Anticommuting sets for an Ising model with transverse fields on some sites on a star with five arms

Each site has a spin ½ with Pauli matrices X, Y, Z, and a string is a product of these. Enclose the lowest eigenvalue E₀ of
  (a) H = −2Z₁Z₂ − 2Z₁Z₃ − 2Z₁Z₄ − 2Z₁Z₅ − 2Z₁Z₆ − 2X₁ − 2X₂ − X₅
  (b) H = Z₁Z₂ + Z₁Z₃ + Z₁Z₄ + Z₁Z₅ + Z₁Z₆ − X₁ − 2X₄
  (c) H = −Z₁Z₂ − Z₁Z₃ − Z₁Z₄ − Z₁Z₅ − Z₁Z₆ − 3X₁ − 3X₂ − 4X₄

Bounds are rounded outwards (lower ones down, upper ones up). Percentages come from the rounded numbers as printed.

(a) Giving each term its own lowest eigenvalue, E₀ ≥ −15. These terms anticommute:
  Z₁Z₂ with X₁, X₂
  Z₁Z₃ with X₁
  Z₁Z₄ with X₁
  Z₁Z₅ with X₁, X₅
  Z₁Z₆ with X₁
A sum Σ aP of mutually anticommuting strings squares to Σ a², so it is at least −√(Σ a²). Splitting the terms into such groups,
  −2X₁ − 2Z₁Z₃ ≥ −√(4 + 4) = −2√2
  −2X₂ − 2Z₁Z₂ ≥ −√(4 + 4) = −2√2
  −X₅ − 2Z₁Z₅ ≥ −√(1 + 4) = −√5
  −2Z₁Z₄ − 2Z₁Z₆ ≥ −4 (term by term)
and E₀ ≥ −4 − 4√2 − √5 ≥ −11.8930.

Putting a = ⟨P⟩ gives Σ⟨P⟩² ≤ 1 on any such set. These inequalities can be added with weights, even where the sets overlap. The weighted sets
  4 × {Z₁Z₂, X₂}
  3 × {Z₁Z₃, X₁}
  3 × {Z₁Z₄, X₁}
  3 × {Z₁Z₅, X₅}
  3 × {Z₁Z₆, X₁}
add up to 4⟨Z₁Z₂⟩² + 3⟨Z₁Z₃⟩² + 3⟨Z₁Z₄⟩² + 3⟨Z₁Z₅⟩² + 3⟨Z₁Z₆⟩² + 9⟨X₁⟩² + 4⟨X₂⟩² + 3⟨X₅⟩² ≤ 16. By Cauchy–Schwarz, with each squared coupling divided by its coefficient in that sum,
  ⟨H⟩² ≤ 16·(4/4 + 4/3 + 4/3 + 4/3 + 4/3 + 4/9 + 4/4 + 1/3) = 1168/9,
so E₀ ≥ −4√73/3 ≥ −11.3921.

For an upper bound, start from the uniform mixture with Z₁Z₂ = Z₁Z₃ = Z₁Z₄ = Z₁Z₅ = Z₁Z₆ = 1. With c = cos θ and s = sin θ, U = exp(iθG/2) has U†PU = cP + i·sPG if P anticommutes with G. Apply U in turn for
  G = Z₁Y₂, c₁ = 21/29, s₁ = −20/29
  G = Z₁Y₅, c₂ = 15/17, s₂ = −8/17
  G = Y₁Z₆, c₃ = 40/41, s₃ = −9/41
Only products of the fixed strings have nonzero means in the starting state, so ⟨Z₁Z₂⟩ = c₁c₃ = 840/1189, ⟨Z₁Z₃⟩ = ⟨Z₁Z₄⟩ = ⟨Z₁Z₆⟩ = c₃ = 40/41, ⟨Z₁Z₅⟩ = c₂c₃ = 600/697, ⟨X₁⟩ = −s₃ = 9/41, ⟨X₂⟩ = −s₁ = 20/29, ⟨X₅⟩ = −s₂ = 8/17. This gives ⟨H⟩ = −2·(840/1189) − 2·(40/41) − 2·(40/41) − 2·(600/697) − 2·(40/41) − 2·(9/41) − 2·(20/29) − 8/17 ≤ −11.2771.

Hence −11.3921 ≤ E₀ ≤ −11.2771, a gap of 1.0% of the trial energy's depth below the spectrum's mean (at 0). Numerically (uncertified) E₀ ≈ −11.2874, so the lower bound has 91% of the slack.

(b) Term by term, E₀ ≥ −8. These terms anticommute:
  Z₁Z₂ with X₁
  Z₁Z₃ with X₁
  Z₁Z₄ with X₁, X₄
  Z₁Z₅ with X₁
  Z₁Z₆ with X₁
Grouping the terms,
  −X₁ + Z₁Z₂ ≥ −√(1 + 1) = −√2
  −2X₄ + Z₁Z₄ ≥ −√(4 + 1) = −√5
  Z₁Z₃ + Z₁Z₅ + Z₁Z₆ ≥ −3 (term by term)
and E₀ ≥ −3 − √2 − √5 ≥ −6.6503.

The weighted sets
  1 × {Z₁Z₂, X₁}
  1 × {Z₁Z₃, X₁}
  2 × {Z₁Z₄, X₄}
  1 × {Z₁Z₅, X₁}
  1 × {Z₁Z₆, X₁}
add up to ⟨Z₁Z₂⟩² + ⟨Z₁Z₃⟩² + 2⟨Z₁Z₄⟩² + ⟨Z₁Z₅⟩² + ⟨Z₁Z₆⟩² + 4⟨X₁⟩² + 2⟨X₄⟩² ≤ 6. By Cauchy–Schwarz,
  ⟨H⟩² ≤ 6·(1 + 1 + 1/2 + 1 + 1 + 1/4 + 4/2) = 81/2,
so E₀ ≥ −9√2/2 ≥ −6.3640.

For an upper bound, start from the uniform mixture with Z₁Z₂ = Z₁Z₃ = Z₁Z₅ = Z₁Z₆ = −1, X₄ = 1. Apply U in turn for
  G = Z₁Y₄, c₁ = 15/17, s₁ = −8/17
  G = Y₁Z₆, c₂ = 40/41, s₂ = 9/41
Then ⟨Z₁Z₂⟩ = ⟨Z₁Z₃⟩ = ⟨Z₁Z₅⟩ = ⟨Z₁Z₆⟩ = −c₂ = −40/41, ⟨Z₁Z₄⟩ = s₁c₂ = −320/697, ⟨X₁⟩ = s₂ = 9/41, ⟨X₄⟩ = c₁ = 15/17. This gives ⟨H⟩ = −40/41 − 40/41 − 320/697 − 40/41 − 40/41 − 9/41 − 2·(15/17) = −4423/697 ≤ −6.3457.

Hence −6.3640 ≤ E₀ ≤ −6.3457, a gap of 0.29% of the trial energy's depth below the spectrum's mean (at 0). Numerically E₀ ≈ −6.3506, so the lower bound has 73% of the slack.

(c) Term by term, E₀ ≥ −15. These terms anticommute:
  Z₁Z₂ with X₁, X₂
  Z₁Z₃ with X₁
  Z₁Z₄ with X₁, X₄
  Z₁Z₅ with X₁
  Z₁Z₆ with X₁
Grouping the terms,
  −3X₁ − Z₁Z₃ ≥ −√(9 + 1) = −√10
  −3X₂ − Z₁Z₂ ≥ −√(9 + 1) = −√10
  −4X₄ − Z₁Z₄ ≥ −√(16 + 1) = −√17
  −Z₁Z₅ − Z₁Z₆ ≥ −2 (term by term)
and E₀ ≥ −2 − 2√10 − √17 ≥ −12.4477.

The weighted sets
  2 × {Z₁Z₂, X₂}
  1 × {Z₁Z₃, X₁}
  3 × {Z₁Z₄, X₄}
  1 × {Z₁Z₅, X₁}
  1 × {Z₁Z₆, X₁}
add up to 2⟨Z₁Z₂⟩² + ⟨Z₁Z₃⟩² + 3⟨Z₁Z₄⟩² + ⟨Z₁Z₅⟩² + ⟨Z₁Z₆⟩² + 3⟨X₁⟩² + 2⟨X₂⟩² + 3⟨X₄⟩² ≤ 8. By Cauchy–Schwarz,
  ⟨H⟩² ≤ 8·(1/2 + 1 + 1/3 + 1 + 1 + 9/3 + 9/2 + 16/3) = 400/3,
so E₀ ≥ −20√3/3 ≥ −11.5471.

For an upper bound, take these blocks side by side (unnormalized, with Z = 1 on ↑):
  2|↑↓↑⟩ + 2|↑↓↓⟩ + 5|↓↓↑⟩ + 6|↓↓↓⟩ on sites 1, 3 and 4, with ⟨X₁⟩ = 44/69, ⟨Z₁⟩ = −53/69, ⟨X₄⟩ = 68/69, ⟨Z₁Z₃⟩ = 53/69, ⟨Z₁Z₄⟩ = 11/69
  3|↑⟩ + 4|↓⟩ on site 2, with ⟨X₂⟩ = 24/25, ⟨Z₂⟩ = −7/25
  |↓⟩ on site 5, with ⟨Z₅⟩ = −1
  |↓⟩ on site 6, with ⟨Z₆⟩ = −1
A term's mean is the product of its parts' means in the blocks. This gives ⟨H⟩ = −(−53/69)·(−7/25) − 53/69 − 11/69 − (−53/69)·(−1) − (−53/69)·(−1) − 3·(44/69) − 3·(24/25) − 4·(68/69) = −6563/575 ≤ −11.4139.

Hence −11.5471 ≤ E₀ ≤ −11.4139, a gap of 1.2% of the trial energy's depth below the spectrum's mean (at 0). Numerically E₀ ≈ −11.4521, so the lower bound has 71% of the slack.